Laser alignment of cyclobutylamine at 100 GW/cm²

Treat cyclobutylamine (SMILES NC1CCC1), in one puckered conformation, with the dihedral H–C–N–(lone pair) near 180°, as a rigid rotor with polarizabilities 9.36, 8.51 and 7.67 Å³ along its principal axes of inertia a, b and c (B3LYP/def2-SVPD), in a linearly polarized, nonresonant laser. With no angular momentum about the polarization, a state is a function of the polarization's direction n = (x, y, z) in that frame. In GHz, with L = −i n×∇ on the unit sphere, rounded rotational constants, a coupling of 0.3163 per Å³·GW/cm² and an isotropic shift dropped,

H = 9.9 L_x² + 4.27 L_y² + 3.37 L_z² − 53.5x² − 26.6y².

Ignoring nuclear spin, bound the ground level E, the distance δ to the lowest level that is odd under n → −n, and the alignment ⟨x²⟩. All claims are about this model, not about experiment.

Bounds, including derived ones, are rounded outwards (lower ones down, upper ones up). Percentages come from the printed numbers.

Write X = x², Y = y² and Z = z², so that X + Y + Z = 1. Since ‖(iL_x − w·yz)ψ‖² ≥ 0, L_x² ≥ w(Z − Y) − w²YZ for any real w, and cyclically for the other axes. The choices w = (−0.54, 2.83, −2.29) give

9.9 L_x² ≥ −5.346(Z − Y) − 2.88684YZ,
4.27 L_y² ≥ 12.0841(X − Z) − 34.198003ZX,
3.37 L_z² ≥ −7.7173(Y − X) − 17.672617XY,

so H ≥ U ≈ −33.699X − 28.971Y − 17.43Z − 2.887YZ − 34.198ZX − 17.673XY. A quadratic on a triangle is lowest at a corner, or at a stationary point of an edge or of the inside. The corners give −33.699, −28.971 and −17.430, and the stationary points −36.049 at (0.738, 0, 0.262) and −36.069 at (0.634, 0.366, 0). Hence E ≥ −36.07, where the potential alone gives −53.5.

The table shows what each square is worth, with the other w's optimized again. If the w's add to zero, U is the local energy of the exponential of a quadratic form, as in Barta's method. Slack is the distance to the best upper bound below, −33.7897965, relative to the zero-point energy 19.7.

choice | bound | slack
all three free | −36.07 | 12%
sum zero: (−0.54, 2.8, −2.26) | −36.08 | 12%
without 9.9 L_x² | −36.44 | 13%
without 4.27 L_y² | −42.17 | 43%
without 3.37 L_z² | −39.72 | 30%

Here the third free parameter gains almost nothing over Barta's form.

From above, |x|² has ⟨x²⟩ = 5/7 and energy 7.64·4/3 − 53.5·5/7 − 26.6/7, so E ≤ −31.82, too high by 10% of the zero-point energy. To converge, keep the spherical harmonics of one parity up to degree J (Ritz's upper bound), and among the rest replace the potential by −53.5. That lowers H and leaves only degree J + 2 coupled, while higher degrees lie above 3.37(J + 4)(J + 5) − 53.5.

J (even, odd) | E | odd level | δ | time
0, 1 | [−42, −26] | [−34.2, −29.7] | [−9, 13] | 30 ms
2, 3 | [−33.92, −33.44] | [−32.434, −32.367] | [1.00, 1.56] | 10 ms
4, 5 | [−33.7903, −33.7866] | [−32.42130, −32.42100] | [1.3653, 1.3693] | 10 ms
6, 7 | [−33.7898056, −33.7897965] | [−32.42126238, −32.42126193] | [1.36853, 1.36855] | 20 ms

This passes the three squares at J = 2. Without the laser δ would be 7.64, so it is now 0.18 of that. E is concave in the coefficient 53.5 of −x², with slope −⟨x²⟩. It is at least −33.4674 at 53 and −34.1137 at 54, and at most −33.7897 midway. So (−33.4674 + 33.7897)/0.5 ≤ ⟨x²⟩ ≤ (−33.7897 + 34.1137)/0.5, and the a axis of cyclobutylamine has 0.6446 ≤ ⟨x²⟩ ≤ 0.6480. The last Ritz state has means (0.646, 0.194, 0.16) for (X, Y, Z), uncertified.

Gaps and ratios use the printed bounds unless stated. Intermediate decimals and uncertified values are each rounded from full precision.